Stability against breakup of charges (+2, −3, +3, −2) of masses (5, 2, 1, 1) in a plane

Four point charges move in a continuous plane, with H = Σ pᵢ²/2mᵢ + Σᵢ<ⱼ qᵢqⱼ/rᵢⱼ and ħ = 1. Particles 1 to 4 have charges +2, −3, +3, −2 and masses 5, 2, 1, 1. E is the bottom of the spectrum, at zero total momentum. Labels such as 12 name groups of particles. Is there a bound state, and by how much?

All bounds are rounded outwards (lower ones down, upper ones up), with T and the required −V rounded up. Percentages come from the printed numbers and, except the first trial function's, are rounded down.

By the HVZ theorem the continuum starts at the lowest breakup into two fragments. A trial energy proves binding only against lower bounds on those. A fragment with no attraction counts as 0, and a pair with attraction −g/r and ν = 1/mᵢ + 1/mⱼ has −2g²/ν. Triples are bounded below by a verified local energy (Barta) or by their pairs. Upper bounds come from Gaussians or from their own breakups. Rounded outwards:
12: g = 6, ν = 0.7, energy [−102.858, −102.857]
14: g = 4, ν = 1.2, energy [−26.667, −26.666]
23: g = 9, ν = 1.5, energy −108
34: g = 6, ν = 2, energy −36
123: [−132.955, −132.138], at least 22% below its pair 23
124: [−103.051, −102.857], not shown to be below its pair 12
134: [−36.055, −36.000], not shown to be below its pair 34
234: [−108.486, −108.021], at least 0.019% below its pair 23

The breakups are:
fragments | their charges | energy
12 + 34 | −1, +1 | [−138.858, −138.857]
14 + 23 | 0, 0 | [−134.667, −134.666]
123 + 4 | +2, −2 | [−132.955, −132.138]
234 + 1 | −2, +2 | [−108.486, −108.021]
124 + 3 | −3, +3 | [−103.051, −102.857]
134 + 2 | +3, −3 | [−36.055, −36.000]
13 + 24 | +5, −5 | 0
The lowest is 12 + 34. If the lowest breakup has oppositely charged fragments, their 1/r tail binds them. So it's enough to get below the breakups whose fragments aren't oppositely charged, which lie at or above −134.667 (14 + 23). The fragments 12 + 34 already do, so the system is bound whatever a trial function gives.

A first trial function is exp(−Σ aᵢⱼrᵢⱼ²), with a₁₂ = 110, a₁₄ = 1.4, a₂₃ = 2.1, a₃₄ = 13 and the rest zero. Its kinetic energy is Σaν ≈ (110 × 0.7 + 1.4 × 1.2 + 2.1 × 1.5 + 13 × 2) ≈ 107.8. Each ⟨1/r⟩ is √(2π/Ω), where Ω is the pair's resistance in a network of conductances aᵢⱼ: Ω₁₂ = 0.009026, Ω₁₃ = 0.3008, Ω₁₄ = 0.3146, Ω₂₃ = 0.2985, Ω₂₄ = 0.3134, Ω₃₄ = 0.07229. The potential energy is −6 × 26.38 + 6 × 4.570 − 4 × 4.469 − 9 × 4.588 + 6 × 4.478 − 6 × 9.323 ≈ −219.1. The total, about −111.3, is 20% short of −138.858.

Sums of such Gaussians, with every aᵢⱼ locally optimized as a random search adds terms, under a growing cap on their widths, give in ball arithmetic the upper bounds U. Margins are relative, and rounded down.
Gaussians | U | margin below −138.858 | seconds
1 | −111.5 | −19.8% | 0.02
3 | −134.0 | −3.50% | 0.06
8 | −150.7 | 8.52% | 0.2
20 | −156.779 | 12.9% | 0.9
60 | −158.424 | 14.0% | 2.4
200 | −158.612 | 14.2% | 9.4

U first passes −138.858 with eight Gaussians. The system is bound, by at least 19.7. A separate splitting of H into triples gives E ≥ −176.52, so the binding energy is at most 37.7.

In the last trial state (⟨1/r⟩ is rounded so as to raise the energy, and ⟨r⟩ is uncertified):
pairs | qᵢqⱼ | ⟨1/r⟩ | ⟨r⟩ | ⟨r⟩ of the pair alone
12 | −6 | 28.662 | 0.0765 | 0.0583
13 | +6 | 10.624 | 0.150 | –
14 | −4 | 9.7372 | 0.189 | 0.150
23 | −9 | 17.027 | 0.127 | 0.0833
24 | +6 | 7.8815 | 0.200 | –
34 | −6 | 10.680 | 0.181 | 0.167
Its potential energy is thus V ≤ −317.21, and its kinetic energy is found to be T ≤ 115.66/m₁ + 137.77/m₂ + 47.435/m₃ + 19.168/m₄. For other masses the same state, best dilated, gives E ≤ −V²/(4T). That proves binding if it's below each breakup whose fragments don't have opposite charges, since a 1/r tail binds any that do. For example:
change | T | E ≤ | those breakups ≥ | verdict
m₁ × 0.8 | 164.41 | −153.00 | −133.60 (14 + 23) | bound
m₁ × 1.25 | 154.00 | −163.34 | −135.59 (14 + 23) | bound
m₂ × 0.8 | 175.85 | −143.05 | −126.36 (14 + 23) | bound
m₂ × 1.25 | 144.85 | −173.66 | −142.39 (14 + 23) | bound
m₃ × 0.8 | 170.48 | −147.55 | −119.24 (14 + 23) | bound
m₃ × 1.25 | 149.14 | −168.67 | −151.29 (14 + 23) | bound
m₄ × 0.8 | 163.42 | −153.93 | −130.07 (14 + 23) | bound
m₄ × 1.25 | 154.79 | −162.51 | −140.00 (14 + 23) | bound
At the original masses it's enough that −V ≥ 296.83 > √(4 × 158.62 × 138.858). The repulsions add up to at most 111.1 and can only raise thresholds, so they could all be 18% stronger.